Sums of squares for a spin-½ chain with XIZ and YY terms

Each site n ∈ ℤ has a spin ½, with Pauli matrices Xₙ, Yₙ, Zₙ, and

H = Σₙ [XₙZₙ₊₂ − YₙYₙ₊₁].

Bound the ground-state energy per site, e, by writing H as a constant plus squares.

Bounds are rounded outwards (lower ones down, upper ones up), but values after ≈ are rounded to the nearest. Gaps come from the printed numbers.

Term by term, e ≥ −2. Anticommuting terms do better, with a term shared among its translates where that helps: (0.5X₁Z₃ − Y₂Y₃ + 0.5X₃Z₅)² = 1.5, so e ≥ −√1.5 ≥ −1.225.

A square A†A has a nonnegative mean, and a Pauli string's lies in [−1, 1]. Write ≃ for equality once summed over translates.
A = 3 − Y₂Y₃ − 2Y₁Y₃ + X₃Z₅ has A†A = 15 + 4Y₁Y₂ − 6Y₂Y₃ − 12Y₁Y₃ + 6X₃Z₅ ≃ 15 − 2Y₁Y₂ + 6X₁Z₃ − 12Y₁Y₃.
B = 5 − 2Y₂Y₃ − 2Y₃Y₄ + 2X₁Z₃ + 2X₃Z₅ has B†B = 41 − 20Y₂Y₃ − 20Y₃Y₄ + 20X₁Z₃ + 8Y₂Y₄ + 20X₃Z₅ ≃ 41 − 40Y₁Y₂ + 40X₁Z₃ + 8Y₁Y₃.
The summand of H is then ≃ (1/66) A†A + (1/44) B†B − 51/44 − (2/33) Y₁Y₂, so e ≥ −51/44 − 2/33 = −161/132 ≈ −1.2197.

Matrix-product states of bond dimension χ give e ≤ −0.99999 (χ = 2), −1.069 (χ = 4), −1.129 (χ = 8) and −1.130 (χ = 16 to 32). From its unrounded means, the best has ⟨A†A⟩ = 0.72 and ⟨B†B⟩ = 3.1. With their weights these contribute 0.011 + 0.070 = 0.081 to its excess of about 0.090 over −161/132, and the leftover strings the rest. The best product state found has −1.000, which puts the correlation energy at about 0.130. Gaps to −1.130 below are fractions of that.

A semidefinite program finds the best squares built from all strings, of limited length, in a window of sites, with leftover terms of H bounded by their size:

most factors | most sites spanned | window | strings | e ≥ | gap | time
1 | 1 | 4 | 13 | −2 | 669% | 0.02 s
1 | 1 | 12 | 37 | −2 | 669% | 0.02 s
2 | 2 | 4 | 40 | −1.415 | 219% | 0.01 s
2 | 2 | 10 | 112 | −1.240 | 85% | 0.03 s
2 | 3 | 6 | 100 | −1.189 | 45% | 0.03 s
3 | 3 | 4 | 112 | −1.415 | 219% | 0.02 s
3 | 3 | 6 | 208 | −1.160 | 23% | 0.07 s
2 | 3 | 10 | 184 | −1.178 | 37% | 0.08 s
3 | 3 | 8 | 304 | −1.156 | 20% | 0.2 s
3 | 3 | 12 | 496 | −1.147 | 13% | 0.8 s
3 | 4 | 6 | 397 | −1.152 | 17% | 0.2 s
4 | 4 | 6 | 640 | −1.152 | 17% | 0.7 s
4 | 4 | 8 | 1024 | −1.152 | 17% | 7 s

So −1.147 ≤ e ≤ −1.130. The lower bound comes from the row (3, 3, 12), by a separate certificate that is not printed.

uncertified mean | best row's optimum | trial state
XₙZₙ₊₂ | −0.313 | −0.268
YₙYₙ₊₁ | 0.834 | 0.863
YₙYₙ₊₂ | 0.890 | 0.913